Free energy of a spin-3/2 Heisenberg cluster of six sites

Quantum spins a, b, c, d, e, f of size 3/2 have H = ΣJ S·S′ = a·b + b·c + b·d + c·e + d·f. With ħ and Boltzmann's constant 1, bound F = −T ln Z at T = 4.

Bounds are rounded outwards (lower ones down, upper ones up), and the gaps between them come from the printed numbers.

There are 4⁶ = 4096 states. With X = S(S + 1) = 15/4, the means mₙ of Hⁿ over them are m₁ = 0, m₂ = ΣJ²XX′/3 = (5×(15/4)²)/3 = 375/16 and, with no triangles, m₃ = −ΣJ³XX′/6 = −(5×(15/4)²)/6 = −375/32. Exact integer traces give the next ones as 366525/256, −589875/256, 524439075/4096, −3358387725/8192.

Adding angular momenta, b·(a + d) ≥ −6, c·(b + e) ≥ −6 and d·f ≥ −15/4, so H ≥ −63/4. Parallel spins give the ceiling 45/4.

Z/4096 is the mean over the spectrum of φ(x) = exp(−(1/4)x), whose derivatives alternate in sign. A Gauss, Radau or Lobatto rule replaces the spectrum by a few weighted nodes with the same first K moments. It fixes none, one or both of those two ends as nodes, and the others are the roots of an orthogonal polynomial. By Hermite's remainder it overestimates Z if it has a node at −63/4, and otherwise underestimates it.
K = 2: Radau gives (125/1448) φ(−63/4) + 0.9137 φ(125/84) ≈ 4.428 + 0.630, so F ≥ −39.755.
   Radau gives (27/32) φ(−25/12) + (5/32) φ(45/4) ≈ 1.4204 + 0.0094, so F ≤ −34.701.
K = 3: Lobatto gives 0.040554 φ(−63/4) + 0.8563 φ(−25/41) + 0.10318 φ(45/4) ≈ 2.0800 + 0.9973 + 0.0062, so F ≥ −37.776.
   Gauss, from the roots of 16x² + 8x − 375, gives 0.4742 φ((−1 − 2√94)/4) + 0.5258 φ((−1 + 2√94)/4) ≈ 1.696 + 0.167, so F ≤ −35.759.
K = 4: Radau, from the roots of 1360x² − 3016x − 26375, gives 0.0153420 φ(−63/4) + 0.585935 φ(−3.4324) + 0.398723 φ(5.6501) ≈ 0.787 + 1.382 + 0.097, so F ≥ −36.544.
   Radau, from the roots of 2320x² + 10136x − 35675, gives 0.306766 φ(−6.67326) + 0.64296 φ(2.3043) + 0.05027 φ(45/4) ≈ 1.6268 + 0.3614 + 0.0030, so F ≤ −36.026.
K = 5: Lobatto, from the roots of x² + 1.665x − 17.03, gives 0.0081056 φ(−63/4) + 0.41733 φ(−5.042) + 0.53752 φ(3.377) + 0.037044 φ(45/4) ≈ 0.416 + 1.472 + 0.231 + 0.002, so F ≥ −36.279.
   Gauss, from the roots of x³ + 1.4987x² − 60.338x − 23.406, gives 0.16535 φ(−8.3719) + 0.61148 φ(−0.3852) + 0.22317 φ(7.258) ≈ 1.3408 + 0.6733 + 0.0364, so F ≤ −36.143.
K = 6: Radau, from the roots of x³ − 2.148328x² − 52.25043x + 47.32133, gives 0.004132 φ(−63/4) + 0.259407 φ(−6.70178) + 0.5739 φ(0.8867) + 0.1626 φ(7.963) ≈ 0.2119 + 1.3855 + 0.4598 + 0.0222, so F ≥ −36.200.
   Radau, from the roots of x³ + 6.7359x² − 37.457x − 103.94, gives 0.098675 φ(−9.5231) + 0.51586 φ(−2.1920) + 0.3614 φ(4.979) + 0.02411 φ(45/4) ≈ 1.0670 + 0.8923 + 0.1041 + 0.0014, so F ≤ −36.171.

Twenty traces took 11 s. Gaps are relative to −T ln 4096 − F, which is 2.91 at the last row's midpoint, and K = 11 is skipped.
K | F ≥ | F ≤ | gap
6 | −36.200 | −36.171 | 1.0%
7 | −36.1848 | −36.1790 | 0.20%
8 | −36.18164 | −36.18064 | 0.034%
9 | −36.18112 | −36.18095 | 0.0058%
10 | −36.181030 | −36.181006 | 0.00082%
12 | −36.18101522 | −36.18101480 | 1.4×10⁻⁵%
For the lower bound at K = 6, the bond-by-bond floor −75/4 gives −36.212, and the floor −14.53 from a certified diagonalization gives −36.195.

Lieb's coherent-state bounds put Z/4096 between those of classical spins of lengths S and S + 1. On this tree they are products of sinh(u)/u over bonds, where u is |J|/T times the two lengths. The shorter spins have u = 9/16 (×5) and the longer ones 25/16 (×5), so −40.84 ≤ F ≤ −34.31.

The susceptibility has χT = tr M²e^(−H/T)/Z, with M = ΣSᶻ. The same rules bound that trace, on the spectrum weighted by M², and it is divided by the opposite bound on Z. The mean of M² over all states is ΣX/3 = 15/2, that of M²H is (2/9)ΣJXX′ = 125/8, and higher powers of H give 6625/32, 123425/128, 6870875/512, 163270525/2048. With K = 12:
T | F ≥ | F ≤ | χT ≥ | χT ≤
16 | −133.823 | −133.822 | 6.585 | 6.586
8 | −68.020 | −68.019 | 5.796 | 5.797
4 | −36.182 | −36.181 | 4.556 | 4.557
2 | −21.995 | −21.994 | 3.006 | 3.009
1 | −16.82 | −16.72 | 1.47 | 1.87